Particular solutions in a notched hexagon

The vertices are A(0, 0), B(3, 0), C(5, 3), D(3, 4), E(0, 3) and F(2, 1), anticlockwise. Enclose the lowest eigenvalues of the continuum −∇² with hard walls.

Bounds are rounded outwards (lower ones down, upper ones up), and the relative error ε is rounded up.

In polar coordinates about a corner, with θ = 0 on the next side and continuous across the polygon, write [ν] = J_ν(1.41r) sin νθ. If ν is a multiple of 180°/angle, this vanishes on both adjacent sides. The sum u of the terms below solves −∇²u = 1.41²u exactly, and is fitted to be small on the walls. Every fit starts from an accurate finite-element estimate of the level.

corner | angle | terms | r, θ at (2.8, 2.4) | value there
A | 26.57° | 0.41[6.776] | 3.688, 40.6° | −0.0328
B | 123.69° | −0.03[1.455] + 1.03[2.911] + 0.47[4.366] | 2.408, 38.5° | 0.3759
C | 82.87° | −0.52[2.172] + 0.17[4.344] | 2.280, 41.8° | −0.2478
D | 135° | 1.23[4/3] + 0.84[8/3] − 0.49[4] | 1.612, 64.4° | 0.7190
E | 63.43° | −1.01[2.838] | 2.864, 32.9° | −0.4449
F | 288.43° | 0.79[0.624] − 0.56[1.248] + 0.11[1.872] − 0.13[2.496] − 0.72[3.120] − 0.71[3.744] | 1.612, 213.7° | 0.6332

side | u at its midpoint, corner by corner | proved bound on its size along the side
AB | 0.030 − 0.310 + 0.307 − 0.039 = −0.012 | 0.052
BC | 0.041 − 0.193 − 0.046 + 0.233 = 0.035 | 0.040
CD | −0.124 + 0.429 − 0.082 − 0.199 = 0.024 | 0.030
DE | 0.038 − 0.090 + 0.018 + 0.040 = 0.006 | 0.052
EF | 0.002 − 0.373 + 0.078 + 0.302 = 0.009 | 0.056
FA | −0.182 + 0.072 − 0.309 + 0.402 = −0.017 | 0.029

On the disc of radius 1.45 about (2.8, 2.4), the angular mean of u is 1.003 J₀(1.41r), whose square integrates to 1.003²π×1.45²(J₀² + J₁²), with J₀ = 0.198 and J₁ = 0.573 at the rim. So ‖u‖ ≥ 1.56. Then ε = (wall maximum)√area/‖u‖ ≤ 0.056√11.5/1.56 ≤ 0.13, and Moler–Payne puts a level between 1.41²/(1 ± ε), in [1.75, 2.29]. It is λ₁, since finite elements prove λ₂ ≥ 4.74. Longer sums, with the wavenumber refitted, give:

terms | relative error ε | lower | upper | time
24 | 0.011 | 2.016 | 2.062 | 0.4 s
32 | 0.0020 | 2.0351 | 2.0433 | 0.5 s
40 | 0.00020 | 2.03880 | 2.03962 | 0.5 s
48 | 0.00013 | 2.03894 | 2.03948 | 0.7 s

With one corner left out and all 40 terms placed at the others, ε is 0.55 without F (ν = 0.624), 0.025 without D (ν = 4/3), 0.0082 without B (ν = 1.455), 0.00067 without C (ν = 2.172), 0.00023 without E (ν = 2.838) and 0.00022 without A (ν = 6.776).

Higher levels are enclosed in the same way, and numbered by finite-element bounds on their neighbours.

level | the one before ≤ | the next ≥ | ε, 48 terms | enclosure
2 | 2.04 | 4.83 | 7.2×10⁻⁵ | 4.79222 to 4.79293
3 | 4.80 | 7.91 | 0.00057 | 4.9091 to 4.9148
4 | 4.92 | 8.31 | 0.00085 | 8.053 to 8.068